How many s, p, d, f and g electrons does Au²⁰⁺ have?

The gold ion Au²⁰⁺ has 59 electrons and a fixed nucleus, with H = Σᵢ(−½∇ᵢ² − 79/rᵢ) + W (continuum, nonrelativistic, atomic units), where W sums 1/rᵢⱼ over 1711 pairs. Let n count the electrons with orbital angular momentum l. Bound ⟨n⟩ in an exact ground state, of energy E.

Bounds are rounded outwards (lower ones down, upper ones up). The gap and percentages come from the printed numbers.

The Hartree–Fock determinant [Kr] 4d¹⁰ 4f¹³ ²F° gives E ≤ −17714. So for any number t, a lower bound L on H + tn gives, in the ground state, t⟨n⟩ ≥ L − E ≥ L + 17714. Smearing the 59 electrons to Gaussians of width s lowers their repulsion, and their difference from a screening charge (charges q shaped like exp(−r²/a²)) has a positive Coulomb energy. Dropping that square gives Onsager's inequality W ≥ Σᵢu(rᵢ) − D, with u(r) = maxₛ[Σq erf(r/√(a² + s²))/r − 1/(√(2π)s)] and D = ΣΣqq′/√(π(a² + a′²)). That leaves independent electrons, whose lowest levels we add up. At t = 0, (q, a) = (1.7, 0.019), (6, 0.053), (16.5, 0.14), (34.5, 0.38) gives D ≤ 5900.57 (the unrounded sum of self-energies near 60.7, 271, 776, 1250 and cross terms near 204, 224, 174, 746, 609, 1586). At a few radii, with one term for each Gaussian and the smeared electron's self-energy last, adding the terms as rounded:

r | best s | u(r) | screened charge 79 − ru
0.01 | 0.013 | 78 + 123 + 132 + 102 − 31 = 404 | 75.0
0.02 | 0.015 | 64 + 118 + 131 + 102 − 27 = 388 | 71.2
0.05 | 0.024 | 33.3 + 93.1 + 125.9 + 101.7 − 16.6 = 337.4 | 62.1
0.1 | 0.039 | 17.0 + 58.1 + 110.5 + 99.6 − 10.2 = 275.0 | 51.5
0.2 | 0.064 | 8.5 + 30.0 + 77.0 + 92.6 − 6.2 = 201.9 | 38.6
0.5 | 0.14 | 3.40 + 12.00 + 32.99 + 63.42 − 2.85 = 108.96 | 24.5
1 | 0.37 | 1.70 + 6.00 + 16.49 + 34.24 − 1.08 = 57.35 | 21.7

Lower bounds on the filled levels of −½∇² − 79/r + u are 1s² −2730.86, 2s² −476.23, 2p⁶ −460.27, 3s² −127.25, 3p⁶ −119.42, 3d¹⁰ −104.47, 4s² −41.86, 4p⁶ −38.37, 4d¹⁰ −31.83, 4f¹³ −22.90, so E ≥ −12121.46 − 5900.57 ≥ −18023. That gap, 309 or 1.7% of the upper bound's size, gets divided by t, so t can't be small, while a large t distorts the atom.

The term tn shifts every level of one l by t, so t > 0 bounds the count from below and t < 0 from above. Each time the screening is refitted and the levels are refilled. An l that the determinant leaves empty is only lowered. The table has the best t tried from a round series, and, if that gives information, a smaller and a larger one.

l | t | L | count
s | 150 | −17158 | ≥ 3.7
s | 300 | −16558 | ≥ 3.8
s | 700 | −15419 | ≥ 3.2
s | −20 | −18232 | ≤ 25.9
s | −50 | −18804 | ≤ 21.8
s | −100 | −20444 | ≤ 27.3
p | 50 | −17297 | ≥ 8.3
p | 100 | −16697 | ≥ 10.1
p | 200 | −16025 | ≥ 8.4
p | −20 | −18481 | ≤ 38.4
p | −50 | −19491 | ≤ 35.6
p | −100 | −21619 | ≤ 39.1
d | 50 | −17373 | ≥ 6.8
d | 100 | −16875 | ≥ 8.3
d | 200 | −16776 | ≥ 4.6
d | −20 | −18528 | ≤ 40.7
d | −50 | −19587 | ≤ 37.5
d | −100 | −21637 | ≤ 39.3
f | 3000 | −17914 | ≥ −0.1 (no information)
f | −15 | −18224 | ≤ 34.0
f | −30 | −18511 | ≤ 26.6
f | −70 | −19713 | ≤ 28.6
g | −15 | −18027 | ≤ 20.9
g | −30 | −18193 | ≤ 16.0
g | −70 | −19246 | ≤ 21.9

With the p levels raised by 100, (q, a) = (2.3, 0.021), (8.3, 0.067), (20.5, 0.18), (27.3, 0.45) gives D ≤ 5725.06 and, per electron, the lower bounds 1s² −2734.42, 2s² −479.86, 2p⁶ −364.00, 3s² −130.64, 3d¹⁰ −107.92, 4s² −44.50, 4d¹⁰ −34.45, 4f¹⁴ −25.55, 3p⁶ −22.85, 5s² −20.40, 5d³ −16.33, so H + tn ≥ −10971.13 − 5725.06 ≥ −16697. Compared with t = 0, the filling has 1 more in 4f, 2 more in 5s and 3 more in 5d, with 6 fewer in 4p. Hence the p count is ≥ (−16697 + 17714)/100 ≥ 10.1.

With the d levels raised by 100, (q, a) = (1.9, 0.02), (6.8, 0.055), (24.2, 0.18), (25.4, 0.52) gives D ≤ 5460.32 and, per electron, the lower bounds 1s² −2741.28, 2s² −487.66, 2p⁶ −471.72, 3s² −135.93, 3p⁶ −128.28, 4s² −47.76, 4p⁶ −44.28, 4f¹⁴ −28.93, 5s² −21.57, 5p⁶ −20.08, 3d¹⁰ −14.02, 5f −13.98, so H + tn ≥ −11413.76 − 5460.32 ≥ −16875. Compared with t = 0, the filling has 1 more in 4f, 2 more in 5s, 6 more in 5p and 1 more in 5f, with 10 fewer in 4d. Hence the d count is ≥ (−16875 + 17714)/100 ≥ 8.3.

With the g levels lowered by 30, (q, a) = (2.6, 0.022), (10, 0.075), (19, 0.19), (26.7, 0.58) gives D ≤ 5207.22 and, per electron, the lower bounds 1s² −2745.88, 2s² −492.07, 2p⁶ −476.12, 3s² −142.48, 3p⁶ −134.79, 3d¹⁰ −120.11, 4s² −51.82, 4p⁶ −48.35, 4d¹⁰ −41.94, 5g¹³ −41.92, so H + tn ≥ −12985.52 − 5207.22 ≥ −18193. Compared with t = 0, the filling has 13 more in 5g, with 13 fewer in 4f. Hence the g count is ≤ (−18193 + 17714)/(−30) ≤ 16.0.

Taking the best rows, and that each count lies between 0 and 59:

l | determinant | certified
s | 2 + 2 + 2 + 2 | 3.8 to 21.8
p | 6 + 6 + 6 | 10.1 to 35.6
d | 10 + 10 | 8.3 to 37.5
f | 13 | 0.0 to 26.6
g | 0 | 0.0 to 16.0

The lower bounds account for 22.2 of the 59 electrons, or 38%. The table shows a positive mean count for s, p and d, and leaves that open for f and g.